Two strictly correlated electrons in a dot of 7 squares

In the continuous plane, the density ρ is constant on unit squares, listed with their lowest corners: A (0,0) 0.35, B (1,0) 0.4, C (0,1) 0.45, D (1,1) 0.25, E (0,2) 0.15, F (1,2) 0.2, G (0,3) 0.2. Pairs at distance d repel with w = 1/√(d² + 1). V is the least mean repulsion of any plan, a joint distribution of the 2 positions with density ρ.

Bounds on V are rounded outwards (lower ones down, upper ones up), and the constant κ is rounded up. Gaps come from the printed numbers.

With ∫rρ = (1.85, 3) and ∫r²ρ ≈ 8.933, the mean d² of a pair is at most about 2(8.933 − 12.423/2) = 5.443, which would need a fixed centre of mass. As w is falling and convex in d², V ≥ 0.393.

A plan on cell centres becomes a continuous one, with the same distances, when all particles slide together across their cells. This one gives V ≤ 0.497:
probability | cells | d² | repulsion, rounded
0.2 | AF | 5 | 0.408
0.15 | AG | 9 | 0.316
0.25 | BC | 2 | 0.577
0.15 | BE | 5 | 0.408
0.2 | CD | 1 | 0.707
0.05 | DG | 5 | 0.408

For a lower bound, take any plan and round each coordinate up or down at random, independently and without bias, to a mesh of spacing h. That adds a variance of h²/6 on average, so if w″ ≤ κ the repulsion rises by at most κh²/6 for each pair and axis, or κh²/3 in all. Here w″ peaks at d² = 1.5, and κ = 0.203 suffices. Whatever the plan, each cell's weight goes equally to its corners, giving node occupations m. So for any potential u on the nodes, the rounded plan costs at least the mesh bound, Σmu + min(repulsion − Σu), minimized over all their configurations. For h = 1, with an optimal u rounded:
y = 0, x = 0, 1, 2: m = 0.0875, 0.1875, 0.1; u = 0.166, 0.205, 0.166
y = 1, x = 0, 1, 2: m = 0.2, 0.3625, 0.1625; u = 0.241, 0.336, 0.241
y = 2, x = 0, 1, 2: m = 0.15, 0.2625, 0.1125; u = 0.202, 0.277, 0.202
y = 3, x = 0, 1, 2: m = 0.0875, 0.1375, 0.05; u = 0.107, 0.146, 0.107
y = 4, x = 0, 1: m = 0.05, 0.05; u = 0, 0.015
Rounded down, Σmu is 0.44 and the minimum is −0.0348, with particles at (1, 0) and (1, 2).

Finer meshes, with upper bounds from sliding plans across cells of side h (the best of which stands for V in gap/V), give
h | nodes | mesh bound | κh²/3, rounded up | V ≥ | V ≤ | gap/V | time
1 | 14 | 0.405 | 0.068 | 0.337 | 0.497 | 36% | <0.01 s
1/2 | 41 | 0.433 | 0.017 | 0.416 | 0.450 | 7.7% | 0.01 s
1/3 | 82 | 0.4367 | 0.0076 | 0.4291 | 0.4450 | 3.6% | 0.02 s
1/4 | 137 | 0.4381 | 0.0043 | 0.4338 | 0.4430 | 2.1% | 0.04 s
1/6 | 289 | 0.4392 | 0.0019 | 0.4373 | 0.4414 | 0.93% | 0.1 s
1/8 | 497 | 0.43967 | 0.00106 | 0.43861 | 0.44085 | 0.51% | 0.3 s

Averages over the finest plan (uncertified):
one electron in | its partner's position | distance
A, around (0.5, 0.5) | (1.3, 2.3) | 2.0
B, around (1.5, 0.5) | (0.5, 2.1) | 2.0
C, around (0.5, 1.5) | (1.5, 1.3) | 1.9
D, around (1.5, 1.5) | (0.2, 1.3) | 1.9
E, around (0.5, 2.5) | (1.3, 0.5) | 2.2
F, around (1.5, 2.5) | (0.6, 0.7) | 2.1
G, around (0.5, 3.5) | (1.0, 1.1) | 2.5